Energy bounds for the spin-½ XX chain with Thue–Morse bonds

An infinite chain has spins Sₙ of length ½ (ħ = 1). A bond of type A adds 0.5 (SˣₙSˣₙ₊₁ + SʸₙSʸₙ₊₁) to H, and one of type B adds SˣₙSˣₙ₊₁ + SʸₙSʸₙ₊₁. The letters are those of the infinite word that A → AB, B → BA generates. Bound the ground-state energy per site, e.

Bounds are rounded outwards (lower ones down, upper ones up). Gaps come from the printed bounds.

The word begins ABBABAABBAABABBABAABABBA. The letter counts transform by [[1, 1], [1, 1]], with leading eigenvalue 2, so A and B have frequencies 1/2 and 1/2. Counting longer words in the substituted ones gives theirs likewise. Share each term equally among the windows of three spins that hold it. H is the sum of the windows' operators, so e is at least the mean of their lowest levels.

bonds | frequency | operator | lowest level
AA | 1/6 | 0.25 (Sˣ₁Sˣ₂ + Sʸ₁Sʸ₂) + 0.25 (Sˣ₂Sˣ₃ + Sʸ₂Sʸ₃) | −√2/8 ≈ −0.1768
AB | 1/3 | 0.25 (Sˣ₁Sˣ₂ + Sʸ₁Sʸ₂) + 0.5 (Sˣ₂Sˣ₃ + Sʸ₂Sʸ₃) | −√5/8 ≈ −0.2795
BA | 1/3 | 0.5 (Sˣ₁Sˣ₂ + Sʸ₁Sʸ₂) + 0.25 (Sˣ₂Sˣ₃ + Sʸ₂Sʸ₃) | −√5/8 ≈ −0.2795
BB | 1/6 | 0.5 (Sˣ₁Sˣ₂ + Sʸ₁Sʸ₂) + 0.5 (Sˣ₂Sˣ₃ + Sʸ₂Sʸ₃) | −√2/4 ≈ −0.3536

So e ≥ −0.2748.

On four spins equal shares give −0.2846. Shares may depend on the word, if they still add up along the chain. These optimized and rounded ones do better:

bonds | frequency | operator | lowest level
AAB | 1/6 | 0.05 (Sˣ₁Sˣ₂ + Sʸ₁Sʸ₂) + 0.3 (Sˣ₂Sˣ₃ + Sʸ₂Sʸ₃) + 0.2 (Sˣ₃Sˣ₄ + Sʸ₃Sʸ₄) | −√61/40 ≈ −0.1953
ABA | 1/6 | 0.15 (Sˣ₁Sˣ₂ + Sʸ₁Sʸ₂) + 0.6 (Sˣ₂Sˣ₃ + Sʸ₂Sʸ₃) + 0.15 (Sˣ₃Sˣ₄ + Sʸ₃Sʸ₄) | −3√5/20 ≈ −0.3354
ABB | 1/6 | 0.15 (Sˣ₁Sˣ₂ + Sʸ₁Sʸ₂) + 0.5 (Sˣ₂Sˣ₃ + Sʸ₂Sʸ₃) + 0.3 (Sˣ₃Sˣ₄ + Sʸ₃Sʸ₄) | −√181/40 ≈ −0.3363
BAA | 1/6 | 0.2 (Sˣ₁Sˣ₂ + Sʸ₁Sʸ₂) + 0.3 (Sˣ₂Sˣ₃ + Sʸ₂Sʸ₃) + 0.05 (Sˣ₃Sˣ₄ + Sʸ₃Sʸ₄) | −√61/40 ≈ −0.1953
BAB | 1/6 | 0.2 (Sˣ₁Sˣ₂ + Sʸ₁Sʸ₂) + 0.2 (Sˣ₂Sˣ₃ + Sʸ₂Sʸ₃) + 0.2 (Sˣ₃Sˣ₄ + Sʸ₃Sʸ₄) | −√5/10 ≈ −0.2236
BBA | 1/6 | 0.3 (Sˣ₁Sˣ₂ + Sʸ₁Sʸ₂) + 0.5 (Sˣ₂Sˣ₃ + Sʸ₂Sʸ₃) + 0.15 (Sˣ₃Sˣ₄ + Sʸ₃Sʸ₄) | −√181/40 ≈ −0.3363

So e ≥ −0.2704.

On five spins equal shares give −0.2645. These optimized and rounded ones do better:

bonds | frequency | operator | lowest level
AABA | 1/12 | 0.1 (Sˣ₁Sˣ₂ + Sʸ₁Sʸ₂) + 0.25 (Sˣ₂Sˣ₃ + Sʸ₂Sʸ₃) + 0.5 (Sˣ₃Sˣ₄ + Sʸ₃Sʸ₄) + 0.15 (Sˣ₄Sˣ₅ + Sʸ₄Sʸ₅) | −0.3441
AABB | 1/12 | 0.1 (Sˣ₁Sˣ₂ + Sʸ₁Sʸ₂) + 0.25 (Sˣ₂Sˣ₃ + Sʸ₂Sʸ₃) + 0.3 (Sˣ₃Sˣ₄ + Sʸ₃Sʸ₄) + 0.15 (Sˣ₄Sˣ₅ + Sʸ₄Sʸ₅) | −0.2672
ABAA | 1/12 | 0.15 (Sˣ₁Sˣ₂ + Sʸ₁Sʸ₂) + 0.5 (Sˣ₂Sˣ₃ + Sʸ₂Sʸ₃) + 0.25 (Sˣ₃Sˣ₄ + Sʸ₃Sʸ₄) + 0.1 (Sˣ₄Sˣ₅ + Sʸ₄Sʸ₅) | −0.3441
ABAB | 1/12 | 0.15 (Sˣ₁Sˣ₂ + Sʸ₁Sʸ₂) + 0.45 (Sˣ₂Sˣ₃ + Sʸ₂Sʸ₃) + 0.1 (Sˣ₃Sˣ₄ + Sʸ₃Sʸ₄) + 0.05 (Sˣ₄Sˣ₅ + Sʸ₄Sʸ₅) | −0.2709
ABBA | 1/6 | 0.15 (Sˣ₁Sˣ₂ + Sʸ₁Sʸ₂) + 0.55 (Sˣ₂Sˣ₃ + Sʸ₂Sʸ₃) + 0.55 (Sˣ₃Sˣ₄ + Sʸ₃Sʸ₄) + 0.15 (Sˣ₄Sˣ₅ + Sʸ₄Sʸ₅) | −(3 + √251)/40 ≈ −0.4711
BAAB | 1/6 | 0 | 0
BABA | 1/12 | 0.05 (Sˣ₁Sˣ₂ + Sʸ₁Sʸ₂) + 0.1 (Sˣ₂Sˣ₃ + Sʸ₂Sʸ₃) + 0.45 (Sˣ₃Sˣ₄ + Sʸ₃Sʸ₄) + 0.15 (Sˣ₄Sˣ₅ + Sʸ₄Sʸ₅) | −0.2709
BABB | 1/12 | 0.05 (Sˣ₁Sˣ₂ + Sʸ₁Sʸ₂) + 0.1 (Sˣ₂Sˣ₃ + Sʸ₂Sʸ₃) + 0.25 (Sˣ₃Sˣ₄ + Sʸ₃Sʸ₄) + 0.15 (Sˣ₄Sˣ₅ + Sʸ₄Sʸ₅) | −0.1866
BBAA | 1/12 | 0.15 (Sˣ₁Sˣ₂ + Sʸ₁Sʸ₂) + 0.3 (Sˣ₂Sˣ₃ + Sʸ₂Sʸ₃) + 0.25 (Sˣ₃Sˣ₄ + Sʸ₃Sʸ₄) + 0.1 (Sˣ₄Sˣ₅ + Sʸ₄Sʸ₅) | −0.2672
BBAB | 1/12 | 0.15 (Sˣ₁Sˣ₂ + Sʸ₁Sʸ₂) + 0.25 (Sˣ₂Sˣ₃ + Sʸ₂Sʸ₃) + 0.1 (Sˣ₃Sˣ₄ + Sʸ₃Sʸ₄) + 0.05 (Sˣ₄Sˣ₅ + Sʸ₄Sʸ₅) | −0.1866

So e ≥ −0.2567.

From above, cut the chain into blocks in symmetrized ground states, so that cut bonds average to zero. For example, open blocks have ground energies −0.250 for A, −0.500 for B, −0.791 for AAB, −0.707 for ABA, −0.901 for ABB and −1.031 for BAB. Optimized cuts give e ≤ −0.187 for blocks of up to 2 spins, −0.222 for 4, −0.234 for 6, −0.236 for 8, −0.238 for 10, −0.240 for 12 and −0.241 for 14. With up to six, the main blocks are ABABB (50% of the spins), BAABB (25%) and ABBAB (12%). After 10 substitutions A and B become blocks of 1024 and 1024 spins that tile the chain with the frequencies of A and B. On them, matrix-product states of bond dimension 16 have energies of at most −251.658 and −251.548, so the mean energy over the mean length gives e ≤ −0.2457.

In the optimized lower bounds below, each window may pass to the next any operator on their common spins, which can beat the shares printed above. A gap is the distance to −0.2457, as a fraction of |e| ≈ 0.2457.

spins | words | equal shares | gap | optimized | gap | time
3 | 4 | −0.2748 | 12% | −0.2748 | 12% | 0.1 s
4 | 6 | −0.2846 | 16% | −0.270 | 9.9% | 0.3 s
5 | 10 | −0.2645 | 7.7% | −0.2561 | 4.2% | 1 s
6 | 12 | −0.269 | 9.5% | −0.2555 | 4.0% | 2 s

Hence −0.2555 ≤ e ≤ −0.2457. The lower bound comes from the optimized windows of six spins in this table, by a separate certificate that is not printed.